Handy–Bessis bounds for the triple well x¹² + 6x¹⁰ − 2x⁸ − 8x⁴ + 0.5x²

A particle on the whole line has H = p² + V, with V = x¹² + 6x¹⁰ − 2x⁸ − 8x⁴ + 0.5x² and ħ = 2m = 1. V has local minima of −3.36 at x ≈ ±0.919; a local minimum of 0 at x = 0; local maxima of 0.00781 at x ≈ ±0.177. Bound the lowest level, E₀.

Bounds, including derived ones, are rounded outwards (lower ones down, upper ones up). Widths come from the printed numbers.

The lowest state has no node, so μₜ = ∫xᵗψ dx are the moments of a positive measure. For a test function h, (H − E)h = R with
  R = −h″ + (x¹² + 6x¹⁰ − 2x⁸ − 8x⁴ + 0.5x² − E)h.
At E = E₀, ∫Rψ dx = 0. Taking h = xᵗ for even t gives
  μₜ₊₁₂ + 6μₜ₊₁₀ − 2μₜ₊₈ − 8μₜ₊₄ + 0.5μₜ₊₂ − Eμₜ − t(t − 1)μₜ₋₂ = 0
With μ₀ = 1, in terms of E, μ₂, μ₄, μ₆, μ₈ and μ₁₀,
  μ₁₂ = E − 0.5μ₂ + 8μ₄ + 2μ₈ − 6μ₁₀
  μ₁₄ = 2 − 6E + 3μ₂ + Eμ₂ − 48.5μ₄ + 8μ₆ − 12μ₈ + 38μ₁₀
  μ₁₆ = −12 + 38E − 7μ₂ − 6Eμ₂ + 307μ₄ + Eμ₄ − 48.5μ₆ + 84μ₈ − 240μ₁₀
  μ₁₈ = 76 − 240E + 48μ₂ + 38Eμ₂ − 1909μ₄ − 6Eμ₄ + 307μ₆ + Eμ₆ − 528.5μ₈ + 1524μ₁₀
  μ₂₀ = −480 + 1524E − 306μ₂ − 240Eμ₂ + 12132μ₄ + 38Eμ₄ − 1883μ₆ − 6Eμ₆ + 3355μ₈ + Eμ₈ − 9672.5μ₁₀

Their Hankel matrix must be positive. For instance,
  μ₈μ₁₂ − μ₁₀² = Eμ₈ − μ₁₀² − 6μ₁₀μ₈ − 0.5μ₂μ₈ + 8μ₄μ₈ + 2μ₈² ≥ 0
  μ₁₀μ₁₄ − μ₁₂² = −E² + 2μ₁₀ + 6Eμ₁₀ + Eμ₂ − 16Eμ₄ − 4Eμ₈ + 2μ₁₀² − 3μ₁₀μ₂ + Eμ₁₀μ₂ + 47.5μ₁₀μ₄ + 8μ₁₀μ₆ + 12μ₁₀μ₈ − 0.25μ₂² + 8μ₂μ₄ + 2μ₂μ₈ − 64μ₄² − 32μ₄μ₈ − 4μ₈² ≥ 0
Where that fails, some h has R > 0, which the integral above forbids at E₀. At E = −0.4,
  h = x⁶ − 4x⁴ + x² + 7.1
  h″ = 30x⁴ − 48x² + 2
  R = x¹⁸ + 2x¹⁶ − 25x¹⁴ + 21.1x¹² + 32.6x¹⁰ + 18.3x⁸ − 9.6x⁶ − 87.9x⁴ + 51.95x² + 0.84
R is positive, with minimum 0.15 at x ≈ ±0.901. As h > 0 too, the local energy E + R/h exceeds E, and E₀ > −0.4 (Barta).
At E = 2.3,
  h = x⁶ − 10x⁴ + 40x² − 40
  h″ = 30x⁴ − 120x² + 80
  R = x¹⁸ − 4x¹⁶ − 22x¹⁴ + 220x¹² − 328x¹⁰ + 160.5x⁸ − 327.3x⁶ + 333x⁴ + 8x² + 12
R is positive, with minimum 8.3 at x ≈ ±1.15. Here h changes sign at x ≈ ±1.20. Kept only where h < 0, so that hR < 0, the test function is a trial state of energy below E, so E₀ < 2.3.
The table has the best bounds found as more moments are used, each with an exactly checked h. Diagonalization guides the search for E. The interval's width is relative to the first excitation energy, E₁ − E₀ ≈ 3.54.

moments up to | largest parity block | E₀ | width | seconds
x¹² | 4 | ≥ −3.4 | — | 0.02
x¹⁴ | 4 | ≥ −3.4 | — | 0.02
x¹⁶ | 5 | ≥ −2.8 | — | 0.03
x²⁰ | 6 | [0.55, 1.6] | 0.30 | 0.03
x²⁴ | 7 | [0.62, 0.94] | 0.090 | 0.05
x²⁸ | 8 | [0.835, 0.91] | 0.021 | 0.06
x³² | 9 | [0.841, 0.8558] | 0.0042 | 0.07
x⁴⁰ | 11 | [0.85179, 0.85238] | 1.7×10⁻⁴ | 0.1

Any positive factor may multiply both the measure and the test function, which changes the recursion. With moments up to x²⁴, and factors scaled to the diagonalized state's size:

factor | E₀ | width
exp(−0.4x²) | [0.61, 0.91] | 0.085
exp(−x²) | [0.72, 0.98] | 0.073
exp(−2x²) | [0.79, 1.11] | 0.090
exp(−0.3x⁴) | [0.77, 0.899] | 0.036
exp(−0.8x⁴) | [0.843, 0.93] | 0.025
exp(−2x⁴) | [0.831, 1.05] | 0.062

With the factor exp(−0.8x⁴),
  R = −h″ + 6.4x³h′ + (x¹² + 6x¹⁰ − 2x⁸ − 10.24x⁶ − 8x⁴ + 10.1x² − E)h
  μₜ₊₁₂ + 6μₜ₊₁₀ − 2μₜ₊₈ − 10.24μₜ₊₆ − 8μₜ₊₄ + 0.1(64t + 101)μₜ₊₂ − Eμₜ − t(t − 1)μₜ₋₂ = 0
At E = 0,
  h = x⁴ − 0.1x² + 2
  h′ = 4x³ − 0.2x
  h″ = 12x² − 0.2
  R = x¹⁶ + 5.9x¹⁴ − 0.6x¹² + 1.96x¹⁰ − 10.976x⁸ + 16.02x⁶ − 18.29x⁴ + 8.2x² + 0.2
R is positive, with minimum 0.20 at x = 0. Also h > 0, so E₀ > 0.
At E = 1,
  h = x⁶ − 2x⁴ + 1.17x² − 2.4
  h′ = 6x⁵ − 8x³ + 2.34x
  h″ = 30x⁴ − 24x² + 2.34
  R = x¹⁸ + 4x¹⁶ − 12.83x¹⁴ − 1.62x¹² − 4.26x¹⁰ + 57.3192x⁸ − 57.184x⁶ + 17.993x⁴ − 1.41x² + 0.06
R is positive, with minimum 0.028 at x ≈ ±0.225. Here h changes sign at x ≈ ±1.42, so E₀ < 1.

moments up to | E₀ with this factor | width | seconds
x¹² | ≥ −3.8 | — | 0.04
x¹⁴ | [−0.7, 2.5] | 0.90 | 0.04
x¹⁶ | [0.1, 2.5] | 0.68 | 0.04
x²⁰ | [0.62, 0.93] | 0.088 | 0.05
x²⁴ | [0.843, 0.93] | 0.025 | 0.06
x²⁸ | [0.846, 0.8566] | 0.0030 | 0.08
x³² | [0.8512, 0.8529] | 4.8×10⁻⁴ | 0.07
x⁴⁰ | [0.852195, 0.852242] | 1.3×10⁻⁵ | 0.1

Perturbation theory about the oscillator 16x², whose lowest state is exp(−2x²), multiplies that state by 1 + h₁ + h₂ + …, with
  h₁ = (8458395x² + 1119780x⁴ − 902720x⁶ − 773760x⁸ − 724992x¹⁰ − 81920x¹²)/7864320
Its partial sums, of the terms as rounded, compare with the best bounds on E₀ as follows.

order | energy term | sum | (sum − nearer bound)/(E₁ − E₀)
0 and 1 | ≈ 1.849 | 1.849 | 0.28
2 | ≈ −1.105 | 0.744 | −0.031
3 | ≈ 39.446 | 40.190 | 11

Let E* be the lowest level for odd states. With test functions x exp(−0.8x⁴) h,
  R = −h″ + (6.4x³ − 2x⁻¹)h′ + (x¹² + 6x¹⁰ − 2x⁸ − 10.24x⁶ − 8x⁴ + 16.5x² − E)h
  μₜ₊₁₂ + 6μₜ₊₁₀ − 2μₜ₊₈ − 10.24μₜ₊₆ − 8μₜ₊₄ + 0.1(64t + 165)μₜ₊₂ − Eμₜ − t(t + 1)μₜ₋₂ = 0
  μ₁₂ = E − 16.5μ₂ + 8μ₄ + 10.24μ₆ + 2μ₈ − 6μ₁₀
  μ₁₄ = 6 − 6E + 99μ₂ + Eμ₂ − 77.3μ₄ − 53.44μ₆ − 1.76μ₈ + 38μ₁₀
  μ₁₆ = −36 + 38E − 607μ₂ − 6Eμ₂ + 479.8μ₄ + Eμ₄ + 299.02μ₆ + 22.56μ₈ − 229.76μ₁₀
At E = 4.2,
  h = x¹⁰ − 2x⁸ − 8x⁶ + 20.5x⁴ − 17.6x² + 25
  h′ = 10x⁹ − 16x⁷ − 48x⁵ + 82x³ − 35.2x
  h″ = 90x⁸ − 112x⁶ − 240x⁴ + 246x² − 35.2
  R = x²² + 4x²⁰ − 22x¹⁸ − 33.74x¹⁶ + 133.88x¹⁴ + 56.82x¹² − 100.32x¹⁰ − 574.576x⁸ + 925.45x⁶ − 465.78x⁴ + 76.42x² + 0.6
R is positive, with minimum 0.47 at x ≈ ±0.659. Also h > 0, so E* > 4.2.
At E = 4.6,
  h = x⁶ − 2.16x⁴ + 1.96x² − 2.8
  h′ = 6x⁵ − 8.64x³ + 3.92x
  h″ = 30x⁴ − 25.92x² + 3.92
  R = x¹⁸ + 3.84x¹⁶ − 13x¹⁴ + 3.04x¹² − 6.6016x¹⁰ + 57.7096x⁸ − 82.544x⁶ + 47.764x⁴ − 12.016x² + 1.12
R is positive, with minimum 0.030 at x ≈ ±0.511. Here h changes sign at x ≈ ±1.38, so E* < 4.6.
Moments up to x⁴⁰ put E* in [4.396599, 4.396675], and E* − E₀ in [3.544357, 3.544480].